Lowest subband of a wire of L-shaped section with 450 meV barriers

In this cross-section the outer rectangles reach to infinity. The inner columns are 8 and 6 nm wide, and the inner rows, from the top, 5 and 8 nm high.

  1    2    3    4
  5   [6]   7    8
  9  [10] [11]  12
 13   14   15   16

Brackets mark the well material, with V = 0 and effective mass m = 0.025. Elsewhere V = 450 meV and m = 0.067. Bound the lowest level E of −∇·c∇ + V in the plane, where c = (38.1/m) meV·nm². Where is the coarse lower bound's slack?

Bounds are rounded outwards (lower ones down, upper ones up). Gaps come from the printed bounds.

In meV and nm, c = 1524 in the well and 568.7 outside. Motion along any one column or row costs at least that line's one-dimensional lowest level ε.

line | well widths | ε ≥
column 1, 5, 9, 13 | no well | 450
column 2, 6, 10, 14 | 13 nm | 42.4
column 3, 7, 11, 15 | 8 nm | 80.3
column 4, 8, 12, 16 | no well | 450
row 1, 2, 3, 4 | no well | 450
row 5, 6, 7, 8 | 8 nm | 80.3
row 9, 10, 11, 12 | 14 nm | 38.2
row 13, 14, 15, 16 | no well | 450

With ε as the potential along the other axis, and the smaller c throughout, the adiabatic bound is E ≥ 74.1 by columns and 71.8 by rows. Hard walls around a 14×8 nm rectangle give E ≤ 1524×65π²/3136 ≤ 311.8, already a bound state.

Hersch's method gives each shared border its own number p, and adds p∫ψ² over that border to the energy on one side and −p∫ψ² on the other, which changes nothing in total. Each rectangle then separates into intervals with these Robin coefficients at their ends (c∂ψ/∂n + pψ = 0), and E is at least the lowest rectangle's level. The table gives each interval's two coefficients and its ground state, with rounded constants and coordinates measured within the rectangle, and adds up the exact levels, each rounded down.

rectangle | x ends: ground state | y ends: ground state | level ≥
1 | (open, −330): exp(0.580x) | (−305, open): exp(−0.536y) | 450 − 191.6 − 163.6 = 94.8
2 | (330, 410): sin(0.288(8−x) + 0.38) | (−475, open): exp(−0.835y) | 450 + 47.0 − 396.8 = 100.2
3 | (−410, 220): cosh(0.721(6−x) + 0.60) | (−180, open): exp(−0.317y) | 450 − 295.7 − 57.0 = 97.3
4 | (−220, open): exp(−0.387x) | (−390, open): exp(−0.686y) | 450 − 85.2 − 267.5 = 97.3
5 | (open, −460): exp(0.809x) | (−25, 305): sin(0.200(5−y) + 0.36) | 450 − 372.2 + 22.6 = 100.4
6 | (460, 295): cos(0.212x − 0.96) | (−115, 475): sin(0.130(5−y) + 0.39) | 68.6 + 25.7 = 94.3
7 | (−295, 145): cosh(0.519(6−x) + 0.54) | (−335, 180): cosh(0.590(5−y) + 0.60) | 450 − 153.5 − 198.1 = 98.4
8 | (−145, open): exp(−0.255x) | (−425, 390): cosh(0.747(5−y) + 1.6) | 450 − 37.0 − 317.7 = 95.3
9 | (open, −460): exp(0.809x) | (320, 25): sin(0.186y + 0.32) | 450 − 372.2 + 19.5 = 97.3
10 | (460, 90): sin(0.173x + 0.52) | (460, 115): sin(0.179y + 0.54) | 45.4 + 48.9 = 94.3
11 | (−90, 475): sin(0.125(6−x) + 0.38) | (460, 335): cos(0.217y − 0.95) | 23.6 + 71.9 = 95.5
12 | (−475, open): exp(−0.835x) | (330, 425): sin(0.289(8−y) + 0.37) | 450 − 396.8 + 47.4 = 100.6
13 | (open, −315): exp(0.554x) | (open, −320): exp(0.563y) | 450 − 174.5 − 180.1 = 95.4
14 | (315, 15): sin(0.176x + 0.31) | (open, −460): exp(0.809y) | 450 + 17.6 − 372.2 = 95.4
15 | (−15, 305): sin(0.183(6−x) + 0.33) | (open, −460): exp(0.809y) | 450 + 19.0 − 372.2 = 96.8
16 | (−305, open): exp(−0.536x) | (open, −330): exp(0.580y) | 450 − 163.6 − 191.6 = 94.8

Hence E ≥ 94.3, set by rectangles 6 and 10. Subdividing tightens this. Each row below uses the optimal p on its grid for the lower bound, and Rayleigh–Ritz with piecewise biquadratic functions for the upper one. Those end in exponential tails.

parts per inner side | per open side | numbers p | lower | upper | gap/upper | time
1 | 1 | 24 | 94.93 | 98.08 | 3.2% | 9 ms
2 | 2 | 112 | 96.22 | 97.37 | 1.2% | 20 ms
4 | 4 | 480 | 96.76 | 97.10 | 0.35% | 60 ms
8 | 8 | 1984 | 96.949 | 97.035 | 0.089% | 0.2 s
16 | 17 | 8580 | 97.003 | 97.028 | 0.026% | 1.1 s

Against 97.028, the adiabatic 74.1 is 24% too low, Hersch's 94.3 is 2.8% too low, and the hard-wall value is 3.21 times as high.

With undivided rectangles, the best p makes all 16 levels equal, and their Lagrange multipliers act as probabilities. On the best trial state the 16 inequalities have a total slack of 97.028 − 94.93 ≈ 2.1. The shares, uncertified, are:

rectangle | multiplier | trial probability | slack
10 | 49.0% | 50.7% | 13.7%
11 | 24.3% | 23.4% | 10.9%
6 | 19.6% | 18.4% | 11.6%
7 | 1.6% | 2.0% | 55.0%
14 | 1.3% | 1.4% | 0.8%
9 | 1.2% | 1.3% | 0.8%
15 | 0.8% | 0.8% | 0.2%
2 | 0.8% | 0.7% | 1.5%
12 | 0.7% | 0.6% | 1.3%
5 | 0.6% | 0.6% | 0.2%
3 | <0.1% | <0.1% | 1.4%
8 | <0.1% | <0.1% | 1.5%
the other four together | 0.1% | 0.1% | 1.1%